The second heavy-hole miniband of a GaAs/AlGaAs superlattice with seven layers in 16.2 nm

At zero in-plane momentum, a heavy hole's envelope u(z) has H = −(d/dz) p (d/dz) + V, with p = (38.1/m) meV nm² for a relative mass m. These model layers repeat without end:

layer | material | d (nm) | V (meV) | m
1 | Al0.4Ga0.6As | 0.5 | 200 | 0.39
2 | GaAs | 4 | 0 | 0.35
3 | Al0.1Ga0.9As | 1 | 50 | 0.36
4 | Al0.4Ga0.6As | 1.2 | 200 | 0.39
5 | GaAs | 4 | 0 | 0.35
6 | Al0.4Ga0.6As | 1.5 | 200 | 0.39
7 | GaAs | 4 | 0 | 0.35

Enclose miniband 2 for all Bloch vectors, in meV.

All bounds are rounded outwards (lower ones down, upper ones up). Widths, gaps and percentages come from the printed bounds.

A free (Neumann) cut lets u jump, so it can only lower the levels. A hard (Dirichlet) one forces u = 0, and can only raise them. Neither leaves any dependence on the Bloch vector. Cutting all seven interfaces leaves boxes with levels V + p(jπ/d)², from j = 0 if free and j = 1 if hard. Here p ≈ 97.7, 108.857, 105.83, 97.7, 108.857, 97.7, 108.857 and pπ²/d² ≈ 3857, 67.1, 1045, 670, 67.1, 429, 67.1. Rounded outwards, the free levels start 0, 0, 0 and the hard ones 68, 68, 68.

Cutting through the middles of layers 1, 4 and 6 leaves three wells.

between layers | lowest free levels ≥ | lowest hard levels ≤
1 and 4 | 19.8, 85.6 | 35.9, 139.4
4 and 6 | 28.5 | 40.4, 161.1
6 and 1 | 22.6, 102.9 | 45.1

Sorted, these put miniband 2 in [22.6, 40.4] and miniband 3 above 28.5, which doesn't separate them.

Each level is certified by a count. A layer's solution with end values u and w gives ⟨H − E⟩ = a(u² + w²) − 2buw, where q = √(|E − V|/p), a = pq cot qd and b = pq/sin qd (hyperbolic if E < V). Adding these forms gives an exact Schur complement, a cyclic matrix in which neighbouring interfaces couple by −b (the last by +b if u is antiperiodic). So the levels below E number Σ ⌊qd/π⌋, over layers with E > V, plus that matrix's negative pivots (Wittrick–Williams).

By Floquet theory the bottom of miniband 2 is the second antiperiodic level. At E = 32, with p and q unrounded in the later columns:

layer | E − V | q | qd | a | b
1 | −168 | 1.3114 | 0.656 | 222.614 | 182.056
2 | 32 | 0.5422 | 2.169 | −40.200 | 71.410
3 | −18 | 0.4124 | 0.412 | 111.766 | 102.892
4 | −168 | 1.3114 | 1.574 | 139.614 | 55.496
5 | 32 | 0.5422 | 2.169 | −40.200 | 71.410
6 | −168 | 1.3114 | 1.967 | 133.223 | 36.552
7 | 32 | 0.5422 | 2.169 | −40.200 | 71.410

From the interface before layer 1, the diagonal is 182.414, 182.414, 71.566, 251.380, 99.414, 93.023, 93.023 and the corner entry 71.410. These rounded entries have pivots 182, 0.72, −7057, 253, 87.2, 34.6, 0.48, of the same signs as the exact ones, so the count is 0 + 1 = 1 and the bottom is above 32.

The top of miniband 2 is the second periodic level. At E = 34.4:

layer | E − V | q | qd | a | b
1 | −165.6 | 1.3020 | 0.651 | 222.24 | 182.24
2 | 34.4 | 0.5621 | 2.249 | −49.26 | 78.56
3 | −15.6 | 0.3839 | 0.384 | 110.98 | 103.28
4 | −165.6 | 1.3020 | 1.562 | 138.89 | 55.78
5 | 34.4 | 0.5621 | 2.249 | −49.26 | 78.56
6 | −165.6 | 1.3020 | 1.953 | 132.42 | 36.83
7 | 34.4 | 0.5621 | 2.249 | −49.26 | 78.56

From the interface before layer 1, the diagonal is 172.98, 172.98, 61.72, 249.87, 89.63, 83.16, 83.16 and the corner entry −78.56. These rounded entries have pivots 173, −19.0, 386, 222, 75.6, 1.6, −48.0, of the same signs as the exact ones, so the count is 0 + 2 = 2 and the top is below 34.4.

Bisecting on the same count gives the levels for each choice of cut:

cut at | bottom ≥ | top ≤ | excess over the last row's width | time
every interface | 0 | 68 | 2831% | –
every barrier | 22.6 | 40.4 | 667% | 0.4 s
middle of layer 1 only | 23.8 | 36.0 | 426% | 0.1 s on average
middle of layer 2 only | 23.8 | 35.1 | 387% | –
middle of layer 3 only | 31.55 | 34.33 | 20% | –
middle of layer 4 only | 30.15 | 36.00 | 152% | –
middle of layer 5 only | 31.99 | 37.99 | 159% | –
middle of layer 6 only | 31.34 | 35.86 | 95% | –
middle of layer 7 only | 30.70 | 34.33 | 56% | –
no cut | 32.01 | 34.33 | – | 85 ms

The free cut in layer 1 loses about 8.2 at the bottom. Adding γu² just after it and subtracting γu² just before it changes nothing in the uncut crystal, but makes the bound 31.66 at γ = −140, 32.01 at γ = −280 and 31.88 at γ = −550 meV nm. These γ are chosen from the uncut crystal's edge state, as about half, once and twice its p(du/dz)/u ≈ −277 there.

With no cut, the bottom is also at most 32.02 and the top at least 34.32, so the width lies in [2.30, 2.32]. Miniband 1 ends in [21.99, 22.00], so the gap below lies in [10.01, 10.03]. Miniband 3 starts in [38.04, 38.05], so the gap above lies in [3.71, 3.73].